Casimir bounds for spins 1 on an 8-site fragment of the face-centred cubic lattice

All 8 sites have spin s = 1. H = Σ J Sᵢ·Sⱼ over 14 bonds:
J = 1 on 1–2, 1–4, 1–5, 2–4, 2–7, 3–4, 4–5, 4–6, 4–7, 4–8, 5–7, 5–8, 6–8, 7–8
Bound E₀, the lowest of its 6561 energies, by splitting H into solvable pieces.

Bounds are rounded outwards (lower ones down, upper ones up). Gaps, the slack and its shares come from the printed numbers.

If H is a sum of pieces, E₀ is at least the sum of their lowest eigenvalues. S(A) sums the spins on the sites A, so S(A)² = Σ s(s+1) + 2Σ Sᵢ·Sⱼ. Two such spins of sizes a and b, coupled to c (written a ⊗ b → c), have S(A)·S(B) = [c(c+1) − a(a+1) − b(b+1)]/2. Images are under (1 2)(5 7).

Minimizing each bond, E₀ ≥ −14×1×(1 + 1) = −28. That would need S₄·S(1,2,3,5,6,7,8) = −7×2 = −14, below its minimum −8.

A star is a site with some of its neighbours. A linear program shares the couplings among stars:
  0.5 S₄·S(1,3,6,7,8) ≥ −0.5×1×(5 + 1) = −3; likewise S₄·S(2,3,5,6,8)
  0.5 S₅·S(1,4,7,8) ≥ −0.5×1×(4 + 1) = −2.5; likewise S₇·S(2,4,5,8)
  0.5 S₁·S(2,4,5) ≥ −0.5×1×(3 + 1) = −2; likewise S₂·S(1,4,7)
  0.5 S₈·S(5,6) ≥ −0.5×1×(2 + 1) = −1.5; likewise S₈·S(6,7)
Pairs in several pieces get their full J: 2×0.5 = 1 on 1–2, 1–4, 1–5, 3–4, 4–5, 4–6, 4–8, 5–7, 5–8, 6–8 (and pairs equivalent by symmetry). So E₀ ≥ −2×3 − 2×2.5 − 2×2 − 2×1.5 = −18. No weights do better: ⟨Sᵢ·Sⱼ⟩ = −2 on 1–2, 3–4, 5–7, 6–8; −1 on 1–4, 1–5, 2–4, 2–7, 4–5, 4–6, 4–7, 4–8, 5–8, 7–8 obeys all such inequalities at this energy. But it makes S(4,5,7,8)² = 8 + 2×(−5×1 − 2) = −6, below its minimum 0.

Adding triangles and tetrahedra:
  (1/6) S(4,5,7,8)² ≥ 0
  (1/3) S₁·S(2,5) ≥ −(1/3)×1×(2 + 1) = −1; likewise S₂·S(1,7)
  (1/6) S(1,2,4)² ≥ 0
  (1/3) S(1,4,5)² ≥ 0; likewise S(2,4,7)²
  (1/3) S(4,6,8)² ≥ 0
  (1/3) S(5,7,8)² ≥ 0
  (1/3) S₆·S(4,8) ≥ −(1/3)×1×(2 + 1) = −1
  S₃·S₄ ≥ −1×(1 + 1) = −2
Pairs in several pieces get their full J: 3×1/3 = 1 on 1–2; 2/3 + 1/3 = 1 on 1–4, 1–5, 4–5, 4–6, 4–8, 5–7, 5–8, 6–8 (and pairs equivalent by symmetry). Subtract the squares' s(s+1) terms, (31/6)×2 = 31/3. So E₀ ≥ −2×1 − 1 − 2 − 31/3 = −46/3. Bicliques such as S(1,7)·S(2,4,5) gain nothing.

S(A)², S(B)² and S(A)·S(B) commute, so mixed pieces are solvable too, bonded or not:
  S₄·S(1,2,3,5,6,7,8) + 0.17 S(1,2,3,5,6,7,8)² is least at 1 ⊗ 2 → 1: (−3) + 0.17×6 = −1.98
  −0.34 S₃·S(1,2,5,6,7,8) + 0.16 S(1,2,5,6,7,8)² is least at 1 ⊗ 1 → 2: −0.34×1 + 0.16×2 = −0.02
  −0.49 S₆·S(1,2,5,7) + 0.17 S(1,2,5,7)² is least at 1 ⊗ 1 → 2: −0.49×1 + 0.17×2 = −0.15
  −0.34 S₁·S(6,7,8) + 0.085 S(6,7,8)² is least at 1 ⊗ 2 → 3: −0.34×2 + 0.085×6 = −0.17 [2 images]
  −0.32 S₁·S(7,8) + 0.085 S(7,8)² is least at 1 ⊗ 1 → 2: −0.32×1 + 0.085×2 = −0.15 [2 images]
  −0.34 S₅·S(2,6) + 0.085 S(2,6)² is least at 1 ⊗ 2 → 3: −0.34×2 + 0.085×6 = −0.17 [2 images]
Pairs in several pieces get their full J: 2×0.34 + 0.32 = 1 on 1–2, 1–5, 5–7; 0.34 − 0.34 = 0 on 1–3, 3–5, 3–6, 3–8; 0.34 + 0.32 + 0.17 − 0.34 − 0.49 = 0 on 1–6, 5–6; 2×0.34 + 0.32 − 0.32 − 2×0.34 = 0 on 1–7; 0.34 + 0.32 − 0.32 − 0.34 = 0 on 1–8; 0.34 + 0.32 + 2×0.17 = 1 on 5–8, 6–8 (and pairs equivalent by symmetry). Subtract the squares' s(s+1) terms, 4.02×2 = 8.04. So E₀ ≥ −1.98 − 0.02 − 0.15 − 2×0.17 − 2×0.15 − 2×0.17 − 8.04 = −11.17.

Any state's mean energy bounds E₀ from above. A collinear state with 2, 4, 5 down frustrates 2–4, 4–5, 6–8, 7–8 and gives −10×1 + 4×1 = −6. In a coupled state Sᵢ acts as gᵢS(A) (projection theorem), with g = 1 at first. Joining A to B adds the energy K times the product S(A)·S(B), where K = Σ J gᵢgⱼ over the bonds between them:
  Align S(1,7) to 2: g = 1/2.
  S(1,7) with S₂, 2 ⊗ 1 → 1: product (2 − 6 − 2)/2 = −3, K = 2×1×(1/2) = 1, energy −3; g scales by (6 − 3)/2 = 3/2 and −1/2.
  S(1,2,7) with S₅, 1 ⊗ 1 → 1: product (2 − 2 − 2)/2 = −1, K = 2×1×(3/4) = 1.5, energy −1.5; g scales by 1/2 and 1/2.
  S(1,2,5,7) with S₆, 1 ⊗ 1 → 2: product (6 − 2 − 2)/2 = 1, K = 0, energy 0; g scales by 1/2 and 1/2.
  S(1,2,5,6,7) with S₈, 2 ⊗ 1 → 1: product (2 − 6 − 2)/2 = −3, K = 1×(1/4) + 1×(1/2) + 1×(3/16) = 0.9375, energy −2.8125; g scales by (6 − 3)/2 = 3/2 and −1/2.
  S(1,2,5,6,7,8) with S₃, 1 ⊗ 1 → 2: product (6 − 2 − 2)/2 = 1, K = 0, energy 0; g scales by 1/2 and 1/2.
  S(1,2,3,5,6,7,8) with S₄, 2 ⊗ 1 → 1: product (2 − 6 − 2)/2 = −3, K = 2×1×(9/64) + 1×(−3/32) + 1×(1/2) + 1×(3/16) + 1×(3/8) + 1×(−1/4) = 1, energy −3.
So E₀ ≤ −2×3 − 1.5 − 2.8125 = −10.3125, with S = 1.

method | certified E₀ | relative gap to −10.679
14 bonds | ≥ −28.000 | 162%
+ 162 stars | ≥ −18.000 | 69%
+ 9 triangles and tetrahedra | ≥ −15.334 | 44%
+ 17 bicliques | ≥ −15.334 | 44%
9 pieces as above | ≥ −11.170 | 4.6%
best mixed pieces found (0.2 s) | ≥ −11.167 | 4.6%
SDP, ⟨O†O⟩ ≥ 0 for O linear in the spins (18 moments, <0.1 s) | ≥ −14.692 | 38%
SDP, O quadratic (244 moments, 0.1 s) | ≥ −10.807 | 1.2%
collinear | ≤ −6.000 | 44%
coupled | ≤ −10.312 | 3.4%
diagonalization (blocks ≤ 280, <0.1 s) | −10.680 to −10.679 | 0

Uncertified ⟨Sᵢ·Sⱼ⟩, averaged over images, in the ground state (coupled state in brackets): −1.514 (−1.500) on 1–2, −0.063 (−0.070) on 1–4, −1.249 (−1.125) on 1–5, −1.500 (−1.500) on 3–4, −0.533 (−0.492) on 4–5, −1.029 (−1.125) on 4–6, 0.721 (0.750) on 4–8, −0.692 (−0.750) on 5–7, −0.698 (−0.656) on 5–8, −1.579 (−1.500) on 6–8. The last split's slack, −10.679 + 11.17 = 0.491, divides among its pieces by how far their means in that state (from unrounded correlations) exceed their minima:
piece | mean | minimum | share with images
−0.32 S₁·S(7,8) + 0.085 S(7,8)² | −0.055 | −0.15 | 39%
−0.34 S₁·S(6,7,8) + 0.085 S(6,7,8)² | −0.082 | −0.17 | 36%
−0.34 S₅·S(2,6) + 0.085 S(2,6)² | −0.121 | −0.17 | 20%
−0.49 S₆·S(1,2,5,7) + 0.17 S(1,2,5,7)² | −0.123 | −0.15 | 5%
S₄·S(1,2,3,5,6,7,8) + 0.17 S(1,2,3,5,6,7,8)² | −1.98 | −1.98 | 0%
−0.34 S₃·S(1,2,5,6,7,8) + 0.16 S(1,2,5,6,7,8)² | −0.02 | −0.02 | 0%

Diagonalization finds S = 1 for the ground state. It puts other total spins, led by 0, above −10.202, so at least 0.477 higher.